The one-dimensional soft-Coulomb model of He₃³⁺

Three electrons on a continuous line repel by w(r) = 1/√(r² + 1), in atomic units. Fixed nuclei of charges 2, 2 and 2 at x = −3, 0 and 3 attract each with v(x) = −2/√((x + 3)² + 1) − 2/√(x² + 1) − 2/√((x − 3)² + 1). E is the lowest quartet. Nuclear repulsion is not included.

Bounds, including those on v, orbital energies and Onsager's cost, are rounded outwards (lower ones down, upper ones up). Gaps and the percentage recovered come from the printed numbers.

Cutting the line at ±9 with Neumann conditions can only lower E, and v ≥ −0.716 outside. With one, two or three electrons out there, their repulsion dropped and the rest bounded as below, the energy is at least −5.108 − 0.716 = −5.824, −2.865 − 2 × 0.716 = −4.297 or −3 × 0.716 = −2.148. So a lower bound for |x| < 9 holds on the whole line, up to −5.824.

At the nuclei, v(0) = −2/√10 − 2 − 2/√10 = −3.265 and v(3) = −2/√37 − 2/√10 − 2 = −2.961. Inside the cuts, orbitals 1 to 5 have energies of at least −2.865, −2.568, −2.389, −1.911, −1.535. Dropping w gives E ≥ −2.865 − 2.568 − 2.389 = −7.822.

Onsager: w is positive definite, so the three electrons with countercharges 0.9, 1 and 0.9 at −3, 0 and 3 have energy ≥ 0, self-terms included. In place of their repulsion, v becomes −1.1/√((x + 3)² + 1) − 1/√(x² + 1) − 1.1/√((x − 3)² + 1), at a cost of ½(3 + 0.9² + 1² + 0.9²)w(0) + 1.8w(3) + 0.81w(6) ≤ 3.513. The new levels inside the cuts give E ≥ −1.475 − 1.293 − 1.098 − 3.513 = −7.379, recovering 47% of w's effect (about 0.943).

A preliminary trial state gives E ≤ −6.87. Bazley's inequality w ≥ P[P(w + c)⁻¹P]⁻¹P − c holds for any projection P and shift c > 0. If P keeps the orbital products with energy under the cutoff −6.87 + 3c, all others stay at or above −6.87, and a finite matrix gives the bound. Projected singly, the pairs in the orbitals (1,2,3), even or odd under exchange, would trade means for harmonic means:
pair | number | ⟨w⟩ | 1/⟨1/(w + 0.1)⟩ − 0.1
(1,2) odd | 1 | 0.451 − 0.098 ≈ 0.353 | 0.315
(1,3) odd | 1 | 0.439 − 0.072 ≈ 0.367 | 0.335
(2,3) odd | 1 | 0.457 − 0.187 ≈ 0.270 | 0.225
First order is about −7.822 + 0.353 + 0.367 + 0.270 ≈ −6.832. The cutoff −6.57 keeps seven quartets and gives −6.893. The best trial state's main configurations in the first eight orbitals have these uncertified weights.
orbitals | energy | in that matrix's lowest state | in the best trial state
(1,2,3) | −2.865 − 2.568 − 2.389 = −7.822 | 0.9499 | 0.9430
(1,3,4) | −2.865 − 2.389 − 1.911 = −7.165 | 0.0409 | 0.0440
(1,2,5) | −2.865 − 2.568 − 1.535 = −6.968 | 0.0092 | 0.0109
(3,4,5) | −2.389 − 1.911 − 1.535 = −5.835 | left out | 0.0006
(2,3,5) | −2.568 − 2.389 − 1.535 = −6.492 | left out | 0.0006
all others | – | under 0.0005 | 0.0009

Rayleigh–Ritz with walls at ±9 gives upper bounds, and gaps are relative to w's effect, 0.943.
c | cutoff | Neumann states | lower | upper | gap | time
0.1 | −6.57 | 7 | −6.893 | −6.875 | 1.9% | 50 ms
0.3 | −5.97 | 18 | −6.8830 | −6.8765 | 0.69% | 60 ms
0.7 | −4.77 | 62 | −6.88003 | −6.87906 | 0.10% | 80 ms
1.5 | −2.37 | 273 | −6.87948 | −6.87936 | 0.013% | 0.14 s
3 | 2.13 | 976 | −6.879404 | −6.879393 | 0.0012% | 0.73 s
At the fixed cutoff −2.37, c = 0.075 gives −6.879755, c = 0.75 gives −6.879540, c = 1.5 gives −6.879476 and c = 1.65 gives only the omitted states' −2.37 − 3 × 1.65 = −7.32. Altogether −6.879404 ≤ E ≤ −6.879393.

Moving the three nuclei gives:
spacings | nuclear repulsion | that plus E
2, 2 | 8w(2) + 4w(4) = 4.5479 | [−3.13128, −3.13110]
2.5, 2.5 | 8w(2.5) + 4w(5) = 3.7556 | [−3.49475, −3.49465]
3, 3 | 8w(3) + 4w(6) = 3.1874181 | [−3.691986, −3.691974]
3.5, 3.5 | 8w(3.5) + 4w(7) = 2.7635 | [−3.80729, −3.80726]
4.5, 4.5 | 8w(4.5) + 4w(9) = 2.1772 | [−3.93887, −3.93885]
The total falls at each step outwards.